Spin-3/2 Ising model on the double hcp lattice, with J₁, J₁′, J₁″ and D

The infinite double hcp lattice has sites (0,0,0), (0,0,2) of type A and (0,1,−1), (1,0,1) of type B, repeated with periods (1,1,0), (−1,2,0) and (0,0,4), with metric R² = x² + xy + y² + 2z². Each site has a doubled spin S = ±1 or ±3, and H = Σ J SᵢSⱼ + Σ D Sᵢ², counting each pair once, with couplings labelled by symmetry class.

class | R² | example | pairs per site
1 | 3 | (0,0,0) to (1,0,1), A–B | 3
1′ | 3 | (0,0,0) to (1,1,0), A–A | 3/2
1″ | 3 | (1,0,1) to (0,2,1), B–B | 3/2

Bound the ground-state energy per site, E₀, for (J₁, J₁′, J₁″, D) = (3, 2, −3, 5), (6, −6, 5, 10) and (20, 22, −7, −9).

With spatial averages Q = ⟨S²⟩ and C = ⟨SᵢSⱼ⟩, the energy per site is E = 3J₁C₁ + (3/2)J₁′C₁′ + (3/2)J₁″C₁″ + (1/2)DQ_A + (1/2)DQ_B. An inequality that holds in every state of a small cluster can be averaged over all the cluster's symmetry images. That makes it a linear constraint on these moments in any configuration, periodic or not. Below, a, b, c, … are the values on a cluster's sites, in order, and brackets give the classes of their pairs. Each step adds a constraint that the last optimum violates, and minimizes E again. The steps were picked from a wider search, with the final certificate known.

For (3, 2, −3, 5), E = (5/2)Q_A + (5/2)Q_B + 9C₁ + 3C₁′ − (9/2)C₁″. Term by term, E ≥ −287/2 at the moments (Q_A, Q_B, C₁, C₁′, C₁″) = (1, 1, −9, −9, 9).
On the pair a (1,0,1), b (0,2,1) [types BB; in class 1″], ⟨(a−b)²⟩ = 2Q_B − 2C₁″, so L₁ = Q_B − C₁″ ≥ 0. It was −8 at the last optimum; now linear programming gives E ≥ −247/2 at (1, 9, −9, −9, 9).
On (0,0,0), (1,1,0) [types AA; in class 1′], ⟨(a+b)²⟩ = 2Q_A + 2C₁′, so L₂ = Q_A + C₁′ ≥ 0. It was −8; now E ≥ −207/2 at (9, 9, −9, −9, 9).
On the equilateral triangle a (0,0,0), b (1,1,0), c (1,0,1) [types AAB; ac, bc in class 1; ab in 1′], ⟨(2a+2b+3c)²⟩ = 8Q_A + 9Q_B + 24C₁ + 8C₁′ ≥ 1, as the sum is odd, so L₃ = −1 + 8Q_A + 9Q_B + 24C₁ + 8C₁′ ≥ 0. It was −136; now E ≥ −105/2 at (9, 9, −9, 8, 9).
On the sites of L₃, ab + ac + bc ≥ −9 in all 4³ states, so L₄ = 9 + 2C₁ + C₁′ ≥ 0. It was −1; now E ≥ −52 at (8, 9, −9, 9, 9).
On (0,0,0), (1,0,1) [types AB; in class 1], 3a² + b² + 4ab ≥ 0 in all 4² states, so L₅ = 3Q_A + Q_B + 4C₁ ≥ 0. It was −3; now E ≥ −101/2 at (5, 9, −6, 3, 9).
On the regular tetrahedron a (2,−1,0), b (0,0,0), c (1,1,0), d (1,0,1) [types AAAB; ad, bd, cd in 1; ab, ac, bc in 1′], ⟨(a+b+c+2d)²⟩ = 3Q_A + 4Q_B + 12C₁ + 6C₁′ ≥ 1, so L₆ = −1 + 3Q_A + 4Q_B + 12C₁ + 6C₁′ ≥ 0. It was −4; now E ≥ −301/6 at (19/3, 9, −7, 5, 9).
The certificate is E + 301/6 = (17/12)L₁ + (5/2)L₄ + (3/4)L₅ + (1/12)L₆ + (37/12)(9 − C₁″), in which no term is negative. From above, a search of periodic cells suggests S = +1 where 8x + 3z ≡ 0, 2, 6, 20 mod 24; S = +3 for 4, 8, 10, 12, 14, 16, 18, 22; otherwise S = −3 (24-site cell). Per cell SᵢSⱼ sums to −504 over 72, 180 over 36 and 324 over 36 pairs, which matches the optimum, so E₀ = −301/6.
Relative to the ordering energy (a uniformly random configuration’s energy minus this one’s), 25 + 301/6 = 451/6, the gap went 124%, 98%, 71%, 3.1%, 2.4%, 0.44%, 0, and dropping one constraint reopens it to 1.8% (L₁), 3.1% (L₄), 2.4% (L₅) or 0.44% (L₆). For general couplings the multipliers are (27J₁ − 27J₁′ − 2D)/12 on L₁, (9J₁ − 6J₁′ − 2D)/2 on L₄, (3J₁ − 3J₁′)/4 on L₅, (9J₁′ + 2D − 9J₁)/12 on L₆ and (27J₁′ + 2D − 27J₁ − 18J₁″)/12 on (9 − C₁″). Varying J₁″ alone, the proof holds for J₁″ ≤ −17/18.

For (6, −6, 5, 10), E = 5Q_A + 5Q_B + 18C₁ − 9C₁′ + (15/2)C₁″. With L₁ to L₆, E ≥ −1331/6 at (9, 19/3, −25/3, 9, −9).
On the sites of L₁, ⟨(a+b)²⟩ = 2Q_B + 2C₁″, so L₇ = Q_B + C₁″ ≥ 0. It was −8/3; now E ≥ −441/2 at (9, 9, −9, 9, −9).
On (0,0,0), (0,−1,1), (1,0,1) [types ABB; ab, ac in 1; bc in 1″], (a+b+c)² ≥ 1 gives L₈ = −1 + Q_A + 2Q_B + 4C₁ + 2C₁″ ≥ 0. It was −28; now E ≥ −231/2 at (9, 9, −9, 9, 5).
On the sites of L₈, (3a+2b+2c)² ≥ 1 gives L₉ = −1 + 9Q_A + 8Q_B + 24C₁ + 8C₁″ ≥ 0. It was −24; now E ≥ −213/2 at (9, 9, −6, 9, −1).
On the sites of L₈, ab + ac + bc ≥ −9 in all 4³ states, so L₁₀ = 9 + 2C₁ + C₁″ ≥ 0. It was −4; now E ≥ −203/2 at (1, 9, −1, 9, −7).
On the sites of L₂, ⟨(a−b)²⟩ = 2Q_A − 2C₁′, so L₁₁ = Q_A − C₁′ ≥ 0. It was −8; now E ≥ −193/2 at (9, 5, −6, 9, 3).
On the regular tetrahedron a (0,0,0), b (0,−1,1), c (1,0,1), d (−1,1,1) [types ABBB; ab, ac, ad in 1; bc, bd, cd in 1″], ⟨(2a+b+c+d)²⟩ = 4Q_A + 3Q_B + 12C₁ + 6C₁″ ≥ 1, so L₁₂ = −1 + 4Q_A + 3Q_B + 12C₁ + 6C₁″ ≥ 0. It was −4; now E ≥ −563/6 at (9, 19/3, −22/3, 9, 17/3).
On the sites of L₅, a² + 3b² + 4ab ≥ 0 in all 4² states, so L₁₃ = Q_A + 3Q_B + 4C₁ ≥ 0. It was −4/3; now E ≥ −557/6 at (9, 19/3, −7, 9, 5).
The certificate is E + 557/6 = 2L₁₀ + (7/12)L₁₁ + (11/12)L₁₂ + (3/4)L₁₃ + (101/12)(9 − C₁′). Take S = +1 where 8x + 3z ≡ 1, 3, 5, 7 mod 24; S = +3 for 9, 11, 13, 15, 17, 19, 21, 23; otherwise S = −3 (24-site cell). Per cell SᵢSⱼ sums to −504 over 72, 324 over 36 and 180 over 36 pairs, which matches the optimum, so E₀ = −557/6.
Relative to the ordering energy, 50 + 557/6 = 857/6, the gap went 90%, 89%, 16%, 9.6%, 6.1%, 2.6%, 0.70%, 0, and dropping one constraint reopens it to 1.2% (L₁₀), 0.25% (L₁₁), 2.6% (L₁₂) or 0.70% (L₁₃). As Q_A = 9 + L₁₁ − (9 − C₁′), and Q_A ≤ 9 always, any configuration within ε of E₀ has 9 − (12/101)ε ≤ Q_A ≤ 9.

For (20, 22, −7, −9), E = −(9/2)Q_A − (9/2)Q_B + 60C₁ + 33C₁′ − (21/2)C₁″. With L₁ to L₁₃, E ≥ −945/2 at (9, 9, 0, −9, 9).
On (2,−1,0), (0,0,0), (1,1,0) [types AAA; all pairs in class 1′], (a+b+c)² ≥ 1 gives L₁₄ = −1 + 3Q_A + 6C₁′ ≥ 0. It was −28; now E ≥ −917/2 at (9, 9, −7/3, −13/3, 9).
On the sites of L₆, L₁₅ = ⟨(a+b+c+d)²⟩ = 3Q_A + Q_B + 6C₁ + 6C₁′ ≥ 0. It was −4; now E ≥ −909/2 at (9, 9, −3, −3, 9).
The certificate is E + 909/2 = 27L₄ + L₁₅ + (15/2)(9 − Q_A) + (11/2)(9 − Q_B) + (21/2)(9 − C₁″). Take S = −3 where 4x + 3z ≡ 0, 2, 4, 10 mod 12; otherwise S = +3 (12-site cell). Per cell SᵢSⱼ sums to −108 over 36, −54 over 18 and 162 over 18 pairs, which matches the optimum, so E₀ = −909/2.
Relative to the ordering energy, −45 + 909/2 = 819/2, the gap went 4.4%, 0.98%, 0, and dropping one constraint reopens it to 8.8% (L₄) or 0.98% (L₁₅). The simpler choice of S = −3 on type A and S = +3 on type B has moments (9, 9, −9, 9, 9), so the certificate's nonzero term is L₁₅ = 36, and it lies 36 above the lower bound.

The searches whose results were kept took 0.2 s.